A local average in the two-species Widom–Rowlinson gas on the medial martini lattice

The infinite medial martini lattice has sites A to F in each cell (x,y). The bonds are A–B, A–C, A–E(1,−1), A–F(0,−1), B–C, B–D, B–E, C–D, C–F, D–E, D–F, E–F(−1,0) and their translates, where a bare letter means cell 0. Each site is empty (0, with n = 0) or holds a particle a or b (n = 1). cᵢⱼ is 1 for two particles of different species and otherwise 0. The Boltzmann weight has a factor (1 − cᵢⱼ) for each bond and (2/3)^nᵢ for each site. Bound ⟨nᵢ⟩ on site D, averaged over the lattice's symmetries, in any periodic Gibbs state.

Bounds are rounded outwards (lower ones down, upper ones up), and the gaps between them come from the printed numbers.

Averaging over lattice symmetries and permuting the species keeps a state Gibbs. In a Gibbs state any finite set of free sites has Boltzmann probabilities given its boundary (the Dobrushin–Lanford–Ruelle equations), but the boundary's distribution is unknown. So any quantity's average lies between its least and greatest conditional mean, and terms that average to zero by symmetry may be added to it first. The tables give these conditional means, with one boundary state for each distinct row of means, and in each ⟨X⟩ is the wanted average. Boundary states that break an exclusion, or leave the free sites no allowed state, cannot occur and are left out.

Let site 0 = B be free, with the boundary 1 = A, 2 = C, 3 = D, 4 = E. Take X = n₀, Y = (n₂ + n₃)/2, V = (n₀n₂ + n₀n₃)/2 and W = n₂n₃. By symmetry ⟨X⟩ = ⟨Y⟩ and ⟨V⟩ = ⟨W⟩.
boundary | odds 0:a:b | X | Y | V | W | X − (X − Y) − 2(V − W) | X − (2/9)(X − Y) + (1/7)(V − W)
0000 | 3:2:2 | 4/7 | 0 | 0 | 0 | 0 | 0.444
000a | 3:2:0 | 2/5 | 0 | 0 | 0 | 0 | 0.311
00a0 | 3:2:0 | 2/5 | 1/2 | 1/5 | 0 | 0.100 | 142/315
0a0b | 1:0:0 | 0 | 1/2 | 0 | 0 | 0.500 | 0.111
0aa0 | 3:2:0 | 2/5 | 1 | 2/5 | 1 | 2.200 | 0.448
a00b | 1:0:0 | 0 | 0 | 0 | 0 | 0 | 0
X − (X − Y) − 2(V − W) is least at 0000, 000a and a00b, so ⟨X⟩ ≥ 0. X − (2/9)(X − Y) + (1/7)(V − W) is greatest at 00a0, so ⟨X⟩ ≤ 142/315.

Let sites 0 = A and 1 = B be free, with the boundary 2 = C, 3 = E(1,−1), 4 = F(0,−1), 5 = D, 6 = E. Take X = n₁ and Y = n₂. By symmetry ⟨X⟩ = ⟨Y⟩.
boundary | odds 00:0a:0b:a0:aa:b0:bb | X | Y | X − (2/9)(X − Y) | X − (2/19)(X − Y)
00000 | 9:6:6:6:4:6:4 | 20/41 | 0 | 0.379 | 0.436
0000a | 9:6:0:6:4:6:0 | 10/31 | 0 | 0.251 | 0.289
00a00 | 9:6:6:6:4:0:0 | 16/31 | 0 | 0.401 | 0.462
00a0a | 9:6:0:6:4:0:0 | 2/5 | 0 | 0.311 | 0.358
00a0b | 3:0:2:2:0:0:0 | 2/7 | 0 | 2/9 | 0.256
a0000 | 9:6:0:6:4:0:0 | 2/5 | 1 | 0.533 | 44/95
a000b | 3:0:0:2:0:0:0 | 0 | 1 | 2/9 | 0.105
X − (2/9)(X − Y) is least at 00a0b and a000b, so ⟨X⟩ ≥ 2/9. X − (2/19)(X − Y) is greatest at a0000, so ⟨X⟩ ≤ 44/95.

Let sites 0 = A, 1 = B and 2 = C be free, with the boundary 3 = E(1,−1), 4 = F(0,−1), 5 = D, 6 = E, 7 = F. Take X = (n₁ + n₂)/2, Y = n₀, V = (n₆ + n₇)/2 and W = n₅. By symmetry ⟨Y⟩ = ⟨V⟩ and ⟨X⟩ = ⟨W⟩.
boundary | X | Y | V | W | X − (5/26)(Y − V) − (2/21)(X − W) | X − (1/17)(X − W)
00000 | 100/223 | 100/223 | 0 | 0 | 0.3195 | 0.422
0000a | 65/173 | 80/173 | 1/2 | 0 | 0.347 | 0.354
000aa | 50/143 | 68/143 | 1 | 0 | 0.417 | 0.329
000ab | 10/41 | 20/41 | 1 | 0 | 0.31917 | 0.230
00a00 | 50/143 | 68/143 | 0 | 1 | 0.320 | 0.388
00a0a | 50/143 | 68/143 | 1/2 | 1 | 0.416 | 0.388
00aaa | 50/143 | 68/143 | 1 | 1 | 0.512 | 0.388
0a000 | 80/173 | 50/173 | 0 | 0 | 0.363 | 0.435
0a00a | 59/143 | 50/143 | 1/2 | 0 | 0.402 | 0.388
0a00b | 15/41 | 10/41 | 1/2 | 0 | 0.380 | 0.344
0a0aa | 2/5 | 2/5 | 1 | 0 | 0.477 | 0.376
0a0ab | 8/31 | 10/31 | 1 | 0 | 0.364 | 0.243
0a0bb | 10/31 | 6/31 | 1 | 0 | 0.447 | 0.304
0aa00 | 2/5 | 2/5 | 0 | 1 | 0.380 | 37/85
0aa0a | 2/5 | 2/5 | 1/2 | 1 | 0.476 | 37/85
0aaaa | 2/5 | 2/5 | 1 | 1 | 0.573 | 37/85
0ab00 | 10/31 | 6/31 | 0 | 1 | 0.350 | 0.362
0ab0b | 10/31 | 6/31 | 1/2 | 1 | 0.446 | 0.362
0abbb | 10/31 | 6/31 | 1 | 1 | 0.542 | 0.362
X − (5/26)(Y − V) − (2/21)(X − W) is least at 000ab, so ⟨X⟩ ≥ 0.3191. X − (1/17)(X − W) is greatest at 0aa00, 0aa0a and 0aaaa, so ⟨X⟩ ≤ 37/85.

Using every such identity gives a linear program for the boundary states' probabilities. Each row below adds one set of free sites, which replaces any that it contains. Gaps are relative to |⟨nᵢ⟩|, which is 0.385 at the last row's midpoint.
region added | unknowns | ⟨nᵢ⟩ ≥ | ⟨nᵢ⟩ ≤ | gap | time
each single site | 28 | 0.266 | 0.449 | 48% | 0.02 s
B, C | 34 | 0.313 | 0.432 | 31% | 0.02 s
A, B | 79 | 0.366 | 0.410 | 11% | 0.04 s
E(1,−1), A | 123 | 0.366 | 0.410 | 11% | 0.06 s
B, C, D | 110 | 0.366 | 0.410 | 11% | 0.04 s
A, B, C | 86 | 0.374 | 0.405 | 8.1% | 0.02 s
A, B, C, D | 63 | 0.374 | 0.405 | 8.1% | 0.02 s
A, B, C, D, E | 88 | 0.378 | 0.394 | 4.2% | 0.03 s
B(0,−1), C(0,−1), D(0,−1), F(0,−1), A, B | 274 | 0.379 | 0.391 | 3.1% | 0.6 s
B(0,−1), C(0,−1), D(0,−1), F(0,−1), A, B, C | 274 | 0.3805 | 0.3887 | 2.1% | 2 s

In row 8, the range is [0.360, 0.430] from one region and its own symmetries alone, [0.371, 0.401] with identities between single sites and [0.378, 0.396] with those between pairs. The largest shifts, in total variation, that each neighbour alone can cause in a site's distribution sum to as much as 4×2/5 = 1.60, so Dobrushin's criterion does not apply. With the weight (2/3)^(nᵢ) changed to w^(nᵢ), row 8 gives [0.270, 0.274] at w = 1/3, [0.330, 0.340] at w = 1/2, [0.409, 0.433] at w = 4/5 and [0.425, 0.453] at w = 7/8.